Ising model on the centred rectangular lattice, with J₁, W₁, W₂ and h

The infinite centred rectangular lattice consists of the integer points (x, y) with x + y even, with metric R² = x² + 2y². Each site has a spin σ = ±1, and H = Σ J σᵢσⱼ + Σ W σᵢσⱼσₖ − Σ h σᵢ, counting each pair once, with couplings labelled by symmetry class. W₁ acts on every image of the triangle (0,0), (2,0), (1,1) (2 per site). W₂ acts on every image of the triangle (0,0), (1,1), (0,2) (2 per site).

class | R² | example | pairs per site
1 | 3 | (0,0) to (1,1) | 2

Bound the ground-state energy per site, E₀, for (J₁, W₁, W₂, h) = (3, 1, 1, 16), (3, 1, −1, 11), (3, 1, −1, 3) and (3, −1, 1, 9).

With spatial averages M = ⟨σ⟩, C = ⟨σᵢσⱼ⟩ and T = ⟨σᵢσⱼσₖ⟩, the energy per site is E = 2J₁C₁ + 2W₁T₁ + 2W₂T₂ − hM. An inequality that holds in every state of a small cluster can be averaged over all the cluster's symmetry images. That makes it a linear constraint on these moments in any configuration, periodic or not. Below, a, b, c, … are the values on a cluster's sites, in order, and brackets give the classes of their pairs. Each step adds a constraint that the last optimum violates, and minimizes E again. The steps were picked from a wider search, with the final certificate known.

For (3, 1, 1, 16), E = −16M + 6C₁ + 2T₁ + 2T₂. Term by term, E ≥ −26 at the moments (M, C₁, T₁, T₂) = (1, −1, −1, −1).
On the pair a (0,0), b (1,1) [in class 1], L₁ = ⟨(1−a)(1−b)⟩ = 1 − 2M + C₁ ≥ 0. It was −2 at the last optimum; now linear programming gives E ≥ −14 at (1, 1, −1, −1).
On the triangle a (0,0), b (1,1), c (0,2), add these lines, whose means follow the arrows:
  −(a + c) → −2M
  −(ab + bc) → −2C₁
  2abc → 2T₂
Over 2³ states the least sum is −2, so L₂ = 1 − M − C₁ + T₂ ≥ 0. It was −2; now E ≥ −34/3 at (1/3, −1/3, −1, −1).
On the rhombus a (1,−1), b (0,0), c (2,0), d (1,1), add:
  ab + ac + bd + cd → 4C₁
  2(abc + bcd) → 4T₁
  2(abd + acd) → 4T₂
Over 2⁴ states the least sum is −4, so L₃ = 1 + C₁ + T₁ + T₂ ≥ 0. It was −4/3; now E ≥ −54/5 at (3/5, 1/5, −1, −1/5).
On (0,0), (2,0), (1,1), add:
  −(a + b) → −2M
  −(ac + bc) → −2C₁
  2abc → 2T₁
Over 2³ states the least sum is −2, so L₄ = 1 − M − C₁ + T₁ ≥ 0. It was −4/5; now E ≥ −10 at (1/2, 0, −1/2, −1/2).
The certificate is E + 10 = 7L₁ + L₂ + L₃ + L₄, in which no term is negative. From above, a search of periodic cells suggests σ = −1 only at (0,0), with periods (2,2), (2,−2) (4-site cell). Per cell 4 of 8 pairs are antiparallel, which matches the optimum, so E₀ = −10.
Relative to the ordering energy (a uniformly random configuration’s energy minus this one’s), 10, the gap went 160%, 40%, 13%, 8.0%, 0, and dropping one constraint reopens it to 120% (L₁), 8.0% (L₂), 13% (L₃) or 8.0% (L₄). For general couplings the multipliers are (4J₁ − 2W₁ − 2W₂ + 3h)/8 on L₁, (10W₂ + h − 4J₁ − 6W₁)/8 on L₂, (4J₁ + 6W₁ + 6W₂ − h)/8 on L₃ and (10W₁ + h − 4J₁ − 6W₂)/8 on L₄. Varying h alone, the proof holds for 8 ≤ h ≤ 24. Below 8 the structure is beaten by σ = −1 only where x ≡ 0 mod 2 (2-site cell), with moments (0, −1, 0, 0). Above 24 it is beaten by σ = +1 everywhere, with moments (1, 1, 1, 1).

For (3, 1, −1, 11), E = −11M + 6C₁ + 2T₁ − 2T₂. With L₁ to L₄, E ≥ −10 at (0, −1, −1, 1).
On the sites of L₂, add:
  −(a + c) → −2M
  ab + bc → 2C₁
  −2abc → −2T₂
Over 2³ states the least sum is −2, so L₅ = 1 − M + C₁ − T₂ ≥ 0. It was −1; now E ≥ −25/3 at (1/3, −1/3, −1, 1/3).
The certificate is E + 25/3 = (13/3)L₁ + (1/3)L₄ + 2L₅ + (5/3)(1 + T₁). Take σ = −1 only where x ≡ 0 mod 3 (3-site cell). Per cell 4 of 6 pairs are antiparallel, which matches the optimum, so E₀ = −25/3.
Relative to the ordering energy, 25/3, the gap went 20%, 0, and dropping one constraint reopens it to 56% (L₁), 8.0% (L₄) or 20% (L₅). The simpler choice of σ = −1 only where x ≡ 0 mod 2 (2-site cell) has moments (0, −1, 0, 0), so the certificate's nonzero terms are L₄ = 2 and 1 + T₁ = 1, and it lies (1/3)·2 + (5/3)·1 = 7/3 above the lower bound.

For (3, 1, −1, 3), E = −3M + 6C₁ + 2T₁ − 2T₂. With L₁ to L₅, E ≥ −7 at (−1, −1, −1, 1).
On the sites of L₄, add:
  a + b → 2M
  ac + bc → 2C₁
  2abc → 2T₁
Over 2³ states the least sum is −2, so L₆ = 1 + M + C₁ + T₁ ≥ 0. It was −2; now E ≥ −6 at (0, −1, 0, 0).
The certificate is E + 6 = (3/2)L₃ + (7/2)L₅ + (1/2)L₆ + (1/2)(1 + C₁). Take σ = −1 only where x ≡ 0 mod 2 (2-site cell). Per cell 4 of 4 pairs are antiparallel, which matches the optimum, so E₀ = −6.
Relative to the ordering energy, 6, the gap went 17%, 0, and dropping one constraint reopens it to 33% (L₅) or 17% (L₆). Dropping just L₃ costs nothing. As M = −(1/2)L₃ − (1/2)L₅ + (1/2)L₆ + (1/2)(1 + C₁), any configuration within ε of E₀ has −(1/3)ε ≤ M ≤ ε.

For (3, −1, 1, 9), E = −9M + 6C₁ − 2T₁ + 2T₂. With L₁ to L₆, E ≥ −10 at (0, −1, 1, −1).
On the sites of L₄, add:
  −(a + b) → −2M
  ac + bc → 2C₁
  −2abc → −2T₁
Over 2³ states the least sum is −2, so L₇ = 1 − M + C₁ − T₁ ≥ 0. It was −1; now E ≥ −23/3 at (1/3, −1/3, 1/3, −1).
The certificate is E + 23/3 = (10/3)L₁ + (1/3)L₃ + (7/3)L₇ + (5/3)(1 + T₂). Take σ = −1 only where y ≡ 0 mod 3 (3-site cell). Per cell 4 of 6 pairs are antiparallel, which matches the optimum, so E₀ = −23/3.
Relative to the ordering energy, 23/3, the gap went 30%, 0, and dropping one constraint reopens it to 43% (L₁), 4.3% (L₃) or 30% (L₇). For general couplings the multipliers are (2W₁ + 2h − 2J₁)/3 on L₁, (4J₁ + 2W₁ − h)/3 on L₃, (4J₁ − 4W₁ − h)/3 on L₇ and (6W₂ + h − 4J₁ − 2W₁)/3 on (1 + T₂). Varying h alone, the proof holds for 4 ≤ h ≤ 10. Below 4 the structure is beaten by σ = −1 only where x ≡ 0 mod 2 (2-site cell), with moments (0, −1, 0, 0).

The searches whose results were kept took 0.03 s, with candidate clusters and inequalities already listed.